One electron on the bare nuclei of C₃H₄F₄ (SMILES CC(F)C(F)(F)F)

The 11 nuclei of C₃H₄F₄ are fixed by this idealized Z-matrix, in bohr and degrees:
C1
C2 C1 2.85
F3 C2 2.6 C1 108
C4 C2 2.85 C1 112 F3 −120
F5 C4 2.55 C2 111 C1 180
F6 C4 2.55 C2 111 C1 −60
F7 C4 2.55 C2 112 C1 60
H8 C1 2.05 C2 110 F3 −60
H9 C1 2.05 C2 111 F3 180
H10 C1 2.05 C2 111 F3 60
H11 C2 2.05 C1 110 H8 60
One nonrelativistic electron in ℝ³ has H = −½Δ − Σ Zᵢ/rᵢ in atomic units. We enclose the deepest levels of this ion, C₃H₄F₄⁵⁷⁺.

Bounds are rounded outwards (lower ones down, upper ones up). Percentages come from the printed numbers.

Near a nucleus Z, the other 10 attract by Φ + U₁ + U₂ + …, where the multipole Uₗ has the angular mean square (Mₗrˡ)²/(2l+1), so M₁ is the field. Its 1s level should be near e = −Z²/2 − Φ. Distances are shown rounded, but all sums use them unrounded.
F3: Φ = 6/4.41 + 6/2.6 + 6/4.44 + 9/5.22 + 9/6.68 + 9/5.23 + 1/4.90 + 1/6.20 + 1/4.93 + 1/3.82 ≈ 10.642, so e ≈ −51.142. The fields, 0.89 from C2, 0.33 from F5, 0.33 from F7, 0.31 from C1 and 6 more, combine to M₁ = 2.13; M₂ = 0.449 and M₃ = 0.127.
F5: Φ = 6/6.97 + 6/4.45 + 9/5.22 + 6/2.55 + 9/4.12 + 9/4.11 + 1/8.48 + 2×1/7.57 + 1/4.90 ≈ 11.246, so e ≈ −51.746. The fields, 0.92 from C4, 0.53 from F7, 0.53 from F6, 0.33 from F3 and 6 more, combine to M₁ = 2.39; M₂ = 0.531 and M₃ = 0.147.
F6: Φ = 6/5.45 + 6/4.45 + 9/6.68 + 6/2.55 + 9/4.12 + 9/4.11 + 1/7.31 + 1/4.92 + 1/6.15 + 1/4.93 ≈ 11.226, so e ≈ −51.726. The fields, 0.92 from C4, 0.53 from F7, 0.53 from F5, 0.30 from C2 and 6 more, combine to M₁ = 2.37; M₂ = 0.532 and M₃ = 0.149.
F7: Φ = 6/5.48 + 6/4.48 + 9/5.23 + 6/2.55 + 2×9/4.11 + 1/7.35 + 1/6.18 + 1/4.96 + 1/6.19 ≈ 11.549, so e ≈ −52.049. The fields, 0.92 from C4, 0.53 from F5, 0.53 from F6, 0.33 from F3 and 6 more, combine to M₁ = 2.37; M₂ = 0.507 and M₃ = 0.143.

Cutting space into disjoint balls and their exterior, with Neumann conditions, lowers every level. For a nucleus alone in a ball of radius d, the slopes of hydrogen's regular s and p solutions at Zd give floors, in units of Z²: F (d = 1) has its first two levels above −0.501×81 and −0.149×81; C (d = 0.7) has no level under −0.522×36; H (d = 0.5) has no level under −3.056. In C4's ball the others attract by at most Σ Z/(distance − 0.7) ≈ 6/4.03 + 6/2.15 + 9/3.74 + 3×9/1.85 + 1/5.80 + 2×1/4.52 + 1/3.29, which rounds up to 22.3. The exterior's potential is harmonic, so it is lowest on some ball's surface. For each ball, here are that attraction, the floors under its first two levels, and the floor under the potential on its surface.
ball | others | first | second | surface
C1 | 14.5 | −33.3 | – | −23.1
C2 | 19.2 | −38.0 | – | −27.8
F3 | 14.2 | −54.8 | −26.3 | −23.2
C4 | 22.3 | −41.1 | – | −30.9
F5 | 15.3 | −55.9 | −27.4 | −24.3
F6 | 15.2 | −55.8 | −27.3 | −24.2
F7 | 15.7 | −56.3 | −27.8 | −24.7
H11 (the worst H) | 16.4 | −19.5 | – | −18.4
So at most 4 levels lie under ρ = −41.1, set by C4's first level, and the ground energy is at least −56.3, against −1682 for the united atom. The balls tried give no ρ a full hartree above the 1s levels of C, so those aren't enclosed.

With that count, Temple's lower bound lies about σ²/(−41.1 − e) under the energy of a trial function with variance σ². A plain 1s has σ² ≈ M₁²/Z² + 9M₂²/2Z⁴ + 45M₃²/Z⁶. The factor 1 + Σ Uₗ(1/(lZ²) + r/((l+1)Z)), over l ≤ L, cancels those multipoles and gains about 9M₁²/4Z⁴ + 15M₂²/2Z⁶ + 525M₃²/8Z⁸.
F3: σ² ≈ 2.13²/81 + 0.449²/1458 + 0.127²/11810 ≈ 0.056, and with every remainder bounded it is at most 0.057, costing 0.057/10.0 = 0.0057. Polarizing gains 0.0016 + 2.8×10⁻⁶ + 2.5×10⁻⁸, and leaves σ² ≤ 0.00022, 2.0×10⁻⁵, 1.8×10⁻⁵ for L = 1, 2, 3.
F5: σ² ≈ 2.39²/81 + 0.531²/1458 + 0.147²/11810 ≈ 0.071, and with every remainder bounded it is at most 0.071, costing 0.071/10.6 = 0.0067. Polarizing gains 0.0020 + 4.0×10⁻⁶ + 3.3×10⁻⁸, and leaves σ² ≤ 0.00032, 3.2×10⁻⁵, 2.9×10⁻⁵ for L = 1, 2, 3.
F6: σ² ≈ 2.37²/81 + 0.532²/1458 + 0.149²/11810 ≈ 0.070, and with every remainder bounded it is at most 0.070, costing 0.070/10.6 = 0.0066. Polarizing gains 0.0019 + 4.0×10⁻⁶ + 3.4×10⁻⁸, and leaves σ² ≤ 0.00032, 3.1×10⁻⁵, 2.8×10⁻⁵ for L = 1, 2, 3.
F7: σ² ≈ 2.37²/81 + 0.507²/1458 + 0.143²/11810 ≈ 0.070, and with every remainder bounded it is at most 0.070, costing 0.070/10.9 = 0.0064. Polarizing gains 0.0019 + 3.6×10⁻⁶ + 3.1×10⁻⁸, and leaves σ² ≤ 0.00030, 3.1×10⁻⁵, 2.8×10⁻⁵ for L = 1, 2, 3.

Lehmann's method treats the 4 functions together: if (H−λ)(H−ρ) is negative on the span of m of them, m levels lie between λ and ρ. Terms between sites are bounded by Cauchy–Schwarz. This and Ritz's upper bounds take 0.5 s of interval arithmetic. The table has each level's enclosure without polarization, its widths before rounding as L grows, and the best enclosure.
level | near | L=0 | widths at L=1, 2, 3 | best | width/Φ
1 | F7 | [−52.0553, −52.0488] | 3×10⁻⁵, 2×10⁻⁶, 2×10⁻⁶ | [−52.050796, −52.050793] | 3×10⁻⁵%
2 | F5 | [−51.7525, −51.7457] | 3×10⁻⁵, 3×10⁻⁶, 2×10⁻⁶ | [−51.747712, −51.747708] | 4×10⁻⁵%
3 | F6 | [−51.7327, −51.7260] | 3×10⁻⁵, 3×10⁻⁶, 2×10⁻⁶ | [−51.727958, −51.727955] | 3×10⁻⁵%
4 | F3 | [−51.1480, −51.1423] | 2×10⁻⁵, 2×10⁻⁶, 2×10⁻⁶ | [−51.143954, −51.143951] | 3×10⁻⁵%

The F levels spread over at least 0.906, from F7 up to F3. To more digits F5's e is in [−51.7457421, −51.7457420], so level 2 lies between 0.00196 and 0.00197 below it. The balls' −56.3 was 8.2% too low.